Classical Heisenberg spins on the double hcp lattice, with J₁, J₁′, J₁″ and J₃

The infinite double hcp lattice has sites (0,0,0), (0,0,2) of type A and (0,1,−1), (1,0,1) of type B, repeated with periods (1,1,0), (−1,2,0) and (0,0,4), with metric R² = x² + xy + y² + 2z². Each site has a classical unit vector S in three dimensions, and H = Σ J Sᵢ·Sⱼ, counting each pair once, with couplings labelled by symmetry class.

class | R² | example | pairs per site
1 | 3 | (0,0,0) to (1,0,1), A–B | 3
1′ | 3 | (0,0,0) to (1,1,0), A–A | 3/2
1″ | 3 | (1,0,1) to (0,2,1), B–B | 3/2
3 | 8 | (0,0,0) to (0,0,2), A–A | 1/2

Bound the ground-state energy per site, E₀, for (J₁, J₁′, J₁″, J₃) = (−5, −1, 5, 2), (−5, 3, 5, 2), (5, 4, 3, 3) and (4, −4, 2, 1).

Decimal bounds are rounded outwards (lower ones down, upper ones up). Gaps come from the printed bounds.

The Luttinger–Tisza method relaxes |S| = 1 on every site to ⟨|S|²⟩ = 1 on average. The energy is then a quadratic form in Fourier modes, so E₀ ≥ min λ(k), where λ is the lowest eigenvalue of Λ = ½ Σ J e^(ik·r), summed over the separations r from one sublattice to another. Here k·r = ux + vy + wz, and the sublattices are those of (0,0,0), (0,0,2), (1,0,1) and (0,1,−1). The nonzero upper entries are
Λ₁₁ = Λ₂₂ = J₁′(cos(2u−v) + cos(u+v) + cos(u−2v))
Λ₁₂ = J₃ cos 2w
Λ₁₃ = (1/2)J₁(e^(i(u+w)) + e^(i(−v+w)) + e^(i(−u+v+w)))
Λ₁₄ = (1/2)J₁(e^(i(u−v−w)) + e^(i(v−w)) + e^(i(−u−w)))
Λ₂₃ = (1/2)J₁(e^(i(u−w)) + e^(i(−v−w)) + e^(i(−u+v−w)))
Λ₂₄ = (1/2)J₁(e^(i(u−v+w)) + e^(i(v+w)) + e^(i(−u+w)))
Λ₃₃ = Λ₄₄ = J₁″(cos(2u−v) + cos(u+v) + cos(u−2v))

Symmetric points of the zone, with some exact eigenvalues, are:
k₁ = (0°, 0°, 0°): 3J₁′ − J₃, 3J₁″, and two more
k₂ = (0°, 0°, 45°)
k₃ = (120°, 0°, 0°): (−3J₁′ − 2J₃)/2, −3J₁″/2 (×2), (2J₃ − 3J₁′)/2
k₄ = (60°, −60°, 0°): −J₁′ − J₃, −J₁″, and two more
k₅ = (120°, 0°, 45°): −3J₁″/2 (×2), −3J₁′/2 (×2)
k₆ = (120°, 60°, 45°)

For (−5, −1, 5, 2), in terms of each class's mean C = ⟨Sᵢ·Sⱼ⟩, the energy per site is E = −15C₁ − (3/2)C₁′ + (15/2)C₁″ + C₃ ≥ −25. A squared sum of the spins a, b, c, … of a cluster is never negative, and averaging it over the cluster's symmetry images constrains these means. Brackets give the classes of its pairs. Elaborate squares can do better than simple ones, but are listed only where they match the best bound from λ.
On the triangular bipyramid a (0,0,0), b (0,−1,1), c (1,0,1), d (−1,1,1), e (0,0,2) [ab, ac, ad, be, ce, de in class 1; bc, bd, cd in 1″; ae in 3], L₁ = ⟨|b + c + d − a − e|²⟩ = 5 − 12C₁ + 6C₁″ + 2C₃ ≥ 0. So E + 37/4 = (5/4)L₁ + (3/2)(1 − C₁′) + (3/2)(1 − C₃) ≥ 0.
In floating point, λ = −10, −7.9104, −15/2, −7.4031, −15/2, −6.6368 at the symmetric points. The least found is −10, at k₁. That is weaker than the bound so far. The eigenvector at (0°, 0°, 0°) would need |S|² = (1.47, 1.47, 0.53, 0.53) on the sublattices.
Lyons and Kaplan fix ⟨|S|²⟩ on each type of site, so a shift of Λ’s diagonal that sums to zero costs unit spins nothing. Adding 7/4 on A and −7/4 on B lifts the least λ to −37/4, at k₁, k₃ and k₅.
Coplanar spins at azimuth k·r + φ on the site at r (one φ for each sublattice), with k = (0°, 41.4°, 0°), φ = (0°, 0°, 0°, 0°), all at polar angle 90° (as whenever none is given), have C = (0.833407, 0.541852, 0.541852, 1) and E ≤ −8.2499. Noncoplanar spins with k = (120°, 0°, 0°), φ = (0°, 180°, 0°, 0°) and polar angles (180°, 180°, 131.8°, 131.8°) have C = (0.66653, 1, 0.16640, 1) and E ≤ −9.2499. So −37/4 ≤ E₀ ≤ −9.2499. Relative to the size of the upper bound, the gaps were 170% (bonds) and 0.0011% (squares, at the level of rounding).

For (−5, 3, 5, 2), E = −15C₁ + (9/2)C₁′ + (15/2)C₁″ + C₃ ≥ −28.
On the regular tetrahedron a (2,−1,0), b (0,0,0), c (1,1,0), d (1,0,1) [ad, bd, cd in 1; ab, ac, bc in 1′], ⟨|a + b + c − d|²⟩ = 4 − 6C₁ + 6C₁′, so L₂ = 2 − 3C₁ + 3C₁′ ≥ 0.
On the regular tetrahedron a (0,0,0), b (0,−1,1), c (1,0,1), d (−1,1,1) [ab, ac, ad in 1; bc, bd, cd in 1″], ⟨|b + c + d − a|²⟩ = 4 − 6C₁ + 6C₁″, so L₃ = 2 − 3C₁ + 3C₁″ ≥ 0. So E + 17/2 = (1/2)L₁ + (3/2)L₂ + (3/2)L₃ ≥ 0.
Here λ = −2.1327, 0.9773, −15/2, −8.3852, −15/2, −7.6742 at the symmetric points. The least found is −8.3975, at k = (105.6°, 40.6°, 0°). A grid of N steps along each reciprocal period misses at most B(2π/N)²/8, where B sums bounds on Λ's second derivatives in those phases. With B = 1349/48, the grids N = 8, 64, 256 (refined only where needed, in interval arithmetic) have the least λ = −8.3852, −8.39746, −8.39746, and so prove E₀ ≥ −10.6, −8.432, −8.3996, in 10 s. The eigenvector there would need |S|² = (0.67, 0.67, 1.33, 1.33) on the sublattices.
Adding −13/8 on A and 13/8 on B lifts the least λ to −8.1258, at k = (50.6°, −49.1°, 0°). With B = 1349/48, the grid N = 256 has the least λ = −8.12575, and so proves E₀ ≥ −8.1279, in 9 s.
Coplanar spins with k = (0°, −82.8°, 0°), φ = (0°, 0°, 0°, 0°) have C = (0.4168888, −0.2393056, −0.2393056, 1) and E ≤ −8.1249. So −8.1279 ≤ E₀ ≤ −8.1249. The gaps were 245% (bonds), 4.6% (squares), 3.4% (Luttinger–Tisza) and 0.037% (Lyons–Kaplan, mostly from the grid).

For (5, 4, 3, 3), E = 15C₁ + 6C₁′ + (9/2)C₁″ + (3/2)C₃ ≥ −27.
On the sites of L₂, ⟨|a + b + c + d|²⟩ = 4 + 6C₁ + 6C₁′, so L₄ = 2 + 3C₁ + 3C₁′ ≥ 0.
On the sites of L₁, L₅ = ⟨|a + b + c + d + e|²⟩ = 5 + 12C₁ + 6C₁″ + 2C₃ ≥ 0. So E + 31/4 = 2L₄ + (3/4)L₅ ≥ 0.
Here λ = −3.2971, −0.2121, −9, −7.0990, −6, −7.0707 at the symmetric points. The least found is −9, at k₃. That is weaker than the bound so far. The eigenvector at (120°, 0°, 0°) would need |S|² = (2, 2, 0, 0) on the sublattices.
Adding 5/4 on A and −5/4 on B lifts the least λ to −31/4, at k₃. The eigenvector at (120°, 0°, 0°) would need |S|² = (2, 2, 0, 0) on the sublattices.
Coplanar spins with k = (180°, 30.7°, 0°), φ = (0°, 0°, −45.6°, 45.6°) have C = (−0.476400, −0.159564, −0.159564, 1) and E ≤ −7.3214. Noncoplanar spins, optimized in the 36-site cell with periods (3,3,0), (−3,6,0), (0,0,4) (directions not listed), have C = (−0.416207, −0.237515, −0.003190, 0.048338) and E ≤ −7.6100. So −31/4 ≤ E₀ ≤ −7.6100. The gaps were 255% (bonds) and 1.8% (squares).

For (4, −4, 2, 1), E = 12C₁ − 6C₁′ + 3C₁″ + (1/2)C₃ ≥ −43/2.
On the tetrahedron a (0,0,0), b (0,−1,1), c (1,0,1), d (0,0,2) [ab, ac, bd, cd in 1; bc in 1″; ad in 3], ⟨|a + b + c + d|²⟩ = 4 + 8C₁ + 2C₁″ + 2C₃, so L₆ = 2 + 4C₁ + C₁″ + C₃ ≥ 0. So E + 29/2 = 3L₆ + 6(1 − C₁′) + (5/2)(1 − C₃) ≥ 0.
Here λ = −17.2054, −15.3693, −3, −3.8151, −3, −3.1231 at the symmetric points. The least found is −17.2054, at k₁. That is weaker than the bound so far. The eigenvector at (0°, 0°, 0°) would need |S|² = (1.58, 1.58, 0.42, 0.42) on the sublattices.
Adding 17/2 on A and −17/2 on B lifts the least λ to −29/2, at k₁.
Collinear spins with k = (0°, 0°, 0°), φ = (0°, 0°, 180°, 180°) have C = (−1, 1, 1, 1) and E = −29/2. So E₀ = −29/2. The gaps were 48% (bonds) and 0 (squares).